Blume–Emery–Griffiths model on the stacked triangular lattice, with J₁, J₂, J₃, K₁, h and D

The infinite stacked triangular lattice consists of the integer points (x, y, z), with metric R² = x² + xy + y² + 2z². Each site has a spin S = 0 or ±1, and H = Σ J SᵢSⱼ + Σ K Sᵢ²Sⱼ² + Σ D Sᵢ² − Σ h Sᵢ, counting each pair once, with couplings labelled by symmetry class.

class | R² | example | pairs per site
1 | 1 | (0,0,0) to (1,0,0) | 3
2 | 2 | (0,0,0) to (0,0,1) | 1
3 | 3 | (0,0,0) to (1,0,1), Δz = ±1 | 6

Bound the ground-state energy per site, E₀, for (J₁, J₂, J₃, K₁, h, D) = (4, 2, 2, 3, 33, 2), (6, 2, 2, 5, 22, 21), (5, 2, 1, 4, 66, −3) and (12, 7, 6, 9, 148, 45).

With spatial averages M = ⟨S⟩, Q = ⟨S²⟩, C = ⟨SᵢSⱼ⟩ and X = ⟨Sᵢ²Sⱼ²⟩, the energy per site is E = 3J₁C₁ + J₂C₂ + 6J₃C₃ + 3K₁X₁ − hM + DQ. An inequality that holds in every state of a small cluster can be averaged over all the cluster's symmetry images. That makes it a linear constraint on these moments in any configuration, periodic or not. Below, a, b, c, … are the values on a cluster's sites, in order, and brackets give the classes of their pairs. Each step adds a constraint that the last optimum violates, and minimizes E again. The steps were picked from a wider search, with the final certificate known.

For (4, 2, 2, 3, 33, 2), E = −33M + 2Q + 12C₁ + 2C₂ + 12C₃ + 9X₁. Term by term, E ≥ −59 at the moments (M, Q, C₁, C₂, C₃, X₁) = (1, 0, −1, −1, −1, 0).
On the site a (0,0,0), the integer N = a has ⟨N⟩ = M and ⟨N²⟩ = Q, so N(N−1) ≥ 0 gives L₁ = −M + Q ≥ 0. It was −1 at the last optimum; now linear programming gives E ≥ −57 at (1, 1, −1, −1, −1, 0).
On (0,0,0), (1,0,1) [in class 3], (a+b−1)(a+b−2) ≥ 0 gives L₂ = 1 − 3M + Q + C₃ ≥ 0. It was −2; now E ≥ −35 at (1/3, 1, −1, −1, −1, 0).
On (0,0,0), (1,0,0) [in class 1], (a+b)(a+b−1) ≥ 0 gives L₃ = −M + Q + C₁ ≥ 0. It was −1/3; now E ≥ −31 at (1/3, 1, −2/3, −1, −1, 0).
On the sites of L₂, (a+b)(a+b−1) ≥ 0 gives L₄ = −M + Q + C₃ ≥ 0. It was −1/3; now E ≥ −57/2 at (1/2, 1, −1/2, −1, −1/2, 0).
On (0,0,0), (0,0,1) [in class 2], (a+b)(a+b−1) ≥ 0 gives L₅ = −M + Q + C₂ ≥ 0. It was −1/2; now E ≥ −55/2 at (1/2, 1, −1/2, −1/2, −1/2, 0).
On the triangle a (0,0,0), b (0,1,0), c (1,0,1) [ab in class 1; ac, bc in 3], (a+b+c−1)(a+b+c−2) ≥ 0 gives L₆ = 2 − 9M + 3Q + 2C₁ + 4C₃ ≥ 0. It was −5/2; now E ≥ −21 at (0, 1, −1, −1, −3/4, 0).
On (0,0,0), (1,0,0), (0,1,0) [all pairs in class 1], (a+b+c−1)(a+b+c−2) ≥ 0 gives L₇ = 2 − 9M + 3Q + 6C₁ ≥ 0. It was −1; now E ≥ −61/3 at (−1/9, 1, −1, −1, −1, 0).
On the sites of L₇, −a² − b² − c² + a²b² + a²c² + b²c² ≥ −1 in all 3³ states, so L₈ = 1 − 3Q + 3X₁ ≥ 0. It was −2; now E ≥ −43/3 at (−1/9, 1, −1, −1, −1, 2/3).
On the tetrahedron a (0,0,0), b (0,1,0), c (0,0,1), d (1,0,1) [ab, cd in 1; ac in 2; ad, bc, bd in 3], N = a+b+c+d has ⟨N⟩ = 4M and ⟨N²⟩ = 4Q + 4C₁ + 2C₂ + 6C₃, so (N−1)(N−2) ≥ 0 gives L₉ = 1 − 6M + 2Q + 2C₁ + C₂ + 3C₃ ≥ 0. It was −7/3; now E ≥ −29/3 at (7/9, 1, 1/3, 0, 1/3, 2/3).
The certificate is E + 29/3 = (3/2)L₆ + (5/6)L₇ + 3L₈ + 2L₉, in which no term is negative. From above, a search of periodic cells suggests S = +1 where x − y ≡ 0 mod 3; otherwise S = 0 (3-site cell). Per cell SᵢSⱼ sums to 0 over 9, 1 over 3 and 0 over 18 pairs, and the moments are (1/3, 1/3, 0, 1/3, 0, 0), so E₀ = −29/3.
Relative to the ordering energy (a uniformly random configuration’s energy minus this one’s), 16/3 + 29/3 = 15, the gap went 329%, 316%, 169%, 142%, 126%, 119%, 76%, 71%, 31%, 0, and dropping one constraint reopens it to 10% (L₆), 22% (L₇), 40% (L₈) or 31% (L₉). The simpler choice of S = +1 where y + z ≡ 0 mod 2; otherwise S = 0 (2-site cell) has moments (1/2, 1/2, 1/6, 0, 1/3, 1/6), so the certificate's nonzero terms are L₆ = 2/3 and L₉ = 1/3, and it lies (3/2)·(2/3) + 2·(1/3) = 5/3 above the lower bound.

For (6, 2, 2, 5, 22, 21), E = −22M + 21Q + 18C₁ + 2C₂ + 12C₃ + 15X₁. With L₁ to L₉, E ≥ −41/4 at (−3/4, 1/4, −1, −1, −1, 0).
On the sites of L₃, ab + a²b² ≥ 0 in all 3² states, so L₁₀ = C₁ + X₁ ≥ 0. It was −1; now E ≥ −1/4 at (1/4, 1/4, 0, 0, 0, 0).
On a (0,0,0), b (1,0,0), c (0,1,0), d (0,0,1), e (1,0,1), f (0,1,1) [ab, ac, bc, de, df, ef in 1; ad, be, cf in 2; ae, af, bd, bf, cd, ce in 3], N = a+b+c+d+e+f has ⟨N⟩ = 6M and ⟨N²⟩ = 6Q + 12C₁ + 6C₂ + 12C₃, so (N−1)(N−2) ≥ 0 gives L₁₁ = 1 − 9M + 3Q + 6C₁ + 3C₂ + 6C₃ ≥ 0. It was −1/2; now E ≥ −1/6 at (1/6, 1/6, 0, 0, 0, 0).
The certificate is E + 1/6 = 6L₁ + 2L₃ + 11L₄ + (3/2)L₅ + 15L₁₀ + (1/6)L₁₁. Take S = +1 where 2x − 2y + 3z ≡ 0 mod 6; otherwise S = 0 (6-site cell). Per cell SᵢSⱼ sums to 0 over 18, 0 over 6 and 0 over 36 pairs, which matches the optimum, so E₀ = −1/6.
Relative to the ordering energy, 62/3 + 1/6 = 125/6, the gap went 48%, 0.40%, 0, and dropping one constraint reopens it to 1.6% (L₃), 24% (L₄), 2.4% (L₅), 31% (L₁₀) or 0.40% (L₁₁). Dropping just L₁ costs nothing. For general couplings the multipliers are 3K₁ + 2h − 3J₁ − J₂ − 6J₃ − D on L₁, 3J₁ − 3K₁ − h + D on L₃, 6J₃ − h + D on L₄, (2J₂ − h + D)/2 on L₅, 3K₁ on L₁₀ and (h − D)/6 on L₁₁. Varying h alone, the proof holds for 21 ≤ h ≤ 24. Below 21 the structure is beaten by S = 0 everywhere, with moments (0, 0, 0, 0, 0, 0).

For (5, 2, 1, 4, 66, −3), E = −66M − 3Q + 15C₁ + 2C₂ + 6C₃ + 12X₁. With L₁ to L₁₁, E ≥ −45 at (1, 1, 2/3, 0, 1, 2/3).
On the sites of L₃, (a+b−1)(a+b−2) ≥ 0 gives L₁₂ = 1 − 3M + Q + C₁ ≥ 0. It was −1/3; now E ≥ −40 at (1, 1, 1, 0, 1, 2/3).
On the sites of L₅, (a+b−1)(a+b−2) ≥ 0 gives L₁₃ = 1 − 3M + Q + C₂ ≥ 0. It was −1; now E ≥ −116/3 at (7/9, 1, 1/3, 1/3, 1/3, 2/3).
On the sites of L₃, −a² − b² + a²b² ≥ −1 in all 3² states, so L₁₄ = 1 − 2Q + X₁ ≥ 0. It was −1/3; now E ≥ −104/3 at (7/9, 1, 1/3, 1/3, 1/3, 1).
On the sites of L₂, −a − b + ab ≥ −1 in all 3² states, so L₁₅ = 1 − 2M + C₃ ≥ 0. It was −2/9; now E ≥ −103/3 at (2/3, 2/3, 1/3, 1/3, 1/3, 1/3).
On the tetrahedron a (0,0,0), b (1,0,0), c (0,1,0), d (0,0,1) [ab, ac, bc in 1; ad in 2; bd, cd in 3], N = a+b+c+d has ⟨N⟩ = 4M and ⟨N²⟩ = 4Q + 6C₁ + 2C₂ + 4C₃, so (N−2)(N−3) ≥ 0 gives L₁₆ = 3 − 10M + 2Q + 3C₁ + C₂ + 2C₃ ≥ 0. It was −1/3; now E ≥ −137/4 at (3/4, 3/4, 1/2, 1/2, 1/2, 1/2).
On the sites of L₁₁, N = a+b+c+d+e+f has ⟨N⟩ = 6M and ⟨N²⟩ = 6Q + 12C₁ + 6C₂ + 12C₃, so (N−4)(N−5) ≥ 0 gives L₁₇ = 10 − 27M + 3Q + 6C₁ + 3C₂ + 6C₃ ≥ 0. It was −1/2; now E ≥ −205/6 at (5/6, 5/6, 2/3, 2/3, 2/3, 2/3).
The certificate is E + 205/6 = 5L₁ + 14L₁₂ + (3/2)L₁₃ + 12L₁₄ + 5L₁₅ + (1/6)L₁₇. Take S = 0 where 2x − 2y + 3z ≡ 0 mod 6; otherwise S = +1 (6-site cell). Per cell SᵢSⱼ sums to 12 over 18, 4 over 6 and 24 over 36 pairs, which matches the optimum, so E₀ = −205/6.
Relative to the ordering energy, 10/3 + 205/6 = 75/2, the gap went 29%, 16%, 12%, 1.3%, 0.44%, 0.22%, 0, and dropping one constraint reopens it to 8.4% (L₁₂), 1.3% (L₁₃), 10% (L₁₄) or 0.22% (L₁₇). Dropping just L₁ or L₁₅ costs nothing. As M = 5/6 + L₁ − L₁₂ − (1/2)L₁₃ − L₁₅ + (1/6)L₁₇, any configuration within ε of E₀ has 5/6 − (1/3)ε ≤ M ≤ 5/6 + ε.

For (12, 7, 6, 9, 148, 45), E = −148M + 45Q + 36C₁ + 7C₂ + 36C₃ + 27X₁. With L₁ to L₁₇, E ≥ −203/6 at (1/2, 1/2, 1/6, 1/6, 1/6, 1/6).
On a (0,0,0), b (1,0,0), c (0,1,0), d (0,0,1), e (1,0,1) [ab, ac, bc, de in 1; ad, be in 2; ae, bd, cd, ce in 3], N = a+b+c+d+e has ⟨N⟩ = 5M and ⟨N²⟩ = 5Q + 8C₁ + 4C₂ + 8C₃, so (N−2)(N−3) ≥ 0 gives L₁₈ = 6 − 25M + 5Q + 8C₁ + 4C₂ + 8C₃ ≥ 0. It was −2/3; now E ≥ −395/12 at (5/12, 5/12, 1/12, 1/4, 1/12, 1/12).
On the sites of L₁₁, N = a+b+c+d+e+f has ⟨N⟩ = 6M and ⟨N²⟩ = 6Q + 12C₁ + 6C₂ + 12C₃, so (N−2)(N−3) ≥ 0 gives L₁₉ = 1 − 5M + Q + 2C₁ + C₂ + 2C₃ ≥ 0. It was −1/12; now E ≥ −98/3 at (1/2, 1/2, 1/6, 1/3, 1/6, 1/6).
The certificate is E + 98/3 = 42L₁ + (11/2)L₆ + (11/6)L₇ + 9L₈ + L₁₈ + 3L₁₉. Take S = +1 where 2x − 2y + 3z ≡ 0, 1, 4 mod 6; otherwise S = 0 (6-site cell). Per cell SᵢSⱼ sums to 3 over 18, 2 over 6 and 6 over 36 pairs, which matches the optimum, so E₀ = −98/3.
Relative to the ordering energy, 42 + 98/3 = 224/3, the gap went 1.6%, 0.33%, 0, and dropping one constraint reopens it to 11% (L₁), 4.9% (L₆), 2.5% (L₇), 6.0% (L₈), 0.30% (L₁₈) or 0.33% (L₁₉). For general couplings the multipliers are (4J₂ + 15K₁ + 5D − 3J₁ − 6J₃ − h)/4 on L₁, (3J₃ − J₂)/2 on L₆, (3J₁ − J₂ − 3J₃)/6 on L₇, K₁ on L₈, (h − 3J₁ − 6J₃ − 3K₁ − D)/4 on L₁₈ and 3J₁ + J₂ + 6J₃ + 3K₁ − h + D on L₁₉. Varying h alone, the proof holds for 144 ≤ h ≤ 151. Below 144 the structure is beaten by S = +1 where x − y ≡ 0 mod 3; otherwise S = 0 (3-site cell), with moments (1/3, 1/3, 0, 1/3, 0, 0).

The searches whose results were kept took 0.4 s.